Seven quantum particles joined as a network of 7 bonds: bounds from springs

Seven distinguishable particles of mass 1 move in the two-dimensional continuum at zero total momentum. They are bonded along 12, 14, 15, 23, 25, 36, 37, and H = Σpᵢ²/2mᵢ + Σ_bonds v(r), with ħ = 1. Bound the ground-state energy E for v = −1/√r and v = r.

Bounds are rounded outwards (lower ones down, upper ones up), and the constants in their formulas in the safe direction. Percentages come from the printed numbers.

If the kinetic energy is at least Σap², with each p conjugate to its bond, then E is at least the sum of the lowest levels e(a) of ap² + v. The naive split divides each particle's 1/2m equally among its bonds. Any springs kr²/2 on the bonds give a split that wastes nothing: if their ground state has ⟨r²⟩ = D on a bond, then a = kD²/2 and p = Σₗ⟨rₗ·r⟩pₗ/⟨r²⟩ (optimized Hall–Post). In the tables D, a and e are rounded down in turn, and sums count each bond of a row. For k = 1 the normal modes' z = ω² solve (z − 1)(z − 3)(z⁴ − 10z³ + 31z² − 30z + 7) = 0, and are 0.340, 1, 1.15, 3, 3.85, 4.66, so Σω = ΣD ≈ 8.508.
bonds | naive a | D | a
12 | 1/6 + 1/6 = 1/3 | 1.076266 | 0.579174
14 | 1/6 + 1/2 = 2/3 | 1.328004 | 0.881797
15 | 1/6 + 1/4 = 5/12 | 1.121599 | 0.628992
23 | 1/6 + 1/6 = 1/3 | 1.212560 | 0.735150
25 | 1/6 + 1/4 = 5/12 | 1.115483 | 0.622151
36, 37 | 1/6 + 1/2 = 2/3 | 1.326808 | 0.880209

For v = −1/√r, scaling gives e(a) ≥ −0.645655/a^(1/3). The best springs obey k ∝ 1/D^(5/4), solved by iteration (0.06 s) and rounded.
bond | naive e | e at k = 1 | tuned k | D | a | e
12 | −0.9312 | −0.77458 | 1 | 1.1048 | 0.6102 | −0.76122
14 | −0.7391 | −0.67331 | 0.57 | 1.7291 | 0.8520 | −0.68107
15 | −0.8645 | −0.75357 | 0.94 | 1.1591 | 0.6314 | −0.75261
23 | −0.9312 | −0.71539 | 0.73 | 1.4185 | 0.7344 | −0.71564
25 | −0.8645 | −0.75632 | 0.95 | 1.1479 | 0.6258 | −0.75485
36 (×2) | −0.7391 | −0.67371 | 0.55 | 1.7781 | 0.8694 | −0.67649
Summing over bonds gives E ≥ −5.8087 (naive), −5.02059 (k = 1) and −5.01837 (tuned k). Parabolas α + 0.114 kr²/2 that touch v lie above it, so envelope theory gives Σα + Σω ≤ −6.1240 + 7.2621 × √0.114, and E ≤ −3.6720. A Gaussian with variances sD has ⟨H⟩ ≤ 1.8156/s − 6.6212/s^(1/4), so E ≤ −4.8152 at s = 1.13. Write it as exp(−ρ²/4s). Any function of this hyperradius ρ sees at most −0.60520∇² − 11.993/√ρ in 12 dimensions, the operator that reproduces those terms, so E ≤ −4.8543.
Thus −5.01837 ≤ E ≤ −4.8543. Relative to the best upper bound, the three splits fall short by 20%, 3.4% and 3.4%, and the envelope misses by 24%. Tuning the springs closes 1% of the gap left at k = 1.

For v = r, scaling gives e(a) ≥ 1.73721 a^(1/3). The best springs obey k ∝ 1/√D, solved by iteration (0.06 s) and rounded.
bond | naive e | e at k = 1 | tuned k | D | a | e
12 | 1.204 | 1.44806 | 1 | 1.084281 | 0.587832 | 1.45524
14 | 1.517 | 1.66587 | 0.88 | 1.410486 | 0.875367 | 1.66181
15 | 1.297 | 1.48844 | 0.98 | 1.133283 | 0.629321 | 1.48870
23 | 1.204 | 1.56787 | 0.93 | 1.257483 | 0.735287 | 1.56797
25 | 1.297 | 1.48303 | 0.98 | 1.126576 | 0.621895 | 1.48282
36 (×2) | 1.517 | 1.66487 | 0.87 | 1.420549 | 0.877812 | 1.66335
Summing over bonds gives E ≥ 9.553 (naive), 10.98301 (k = 1) and 10.98324 (tuned k). Parabolas α + 0.948 kr²/2 that touch v lie above it, so envelope theory gives Σα + Σω ≤ 3.983 + 8.182 × √0.948, and E ≤ 11.950. A Gaussian with variances sD has ⟨H⟩ ≤ 2.0454/s + 9.8511 √s, so E ≤ 11.025 at s = 0.557. Functions of its hyperradius see at most −0.68180∇² + 2.9036 ρ in 12 dimensions, so E ≤ 11.015.
Thus 10.98324 ≤ E ≤ 11.015. Relative to the best upper bound, the three splits fall short by 13%, 0.29% and 0.29%, and the envelope misses by 8.5%. Tuning the springs closes under 1% of the gap left at k = 1.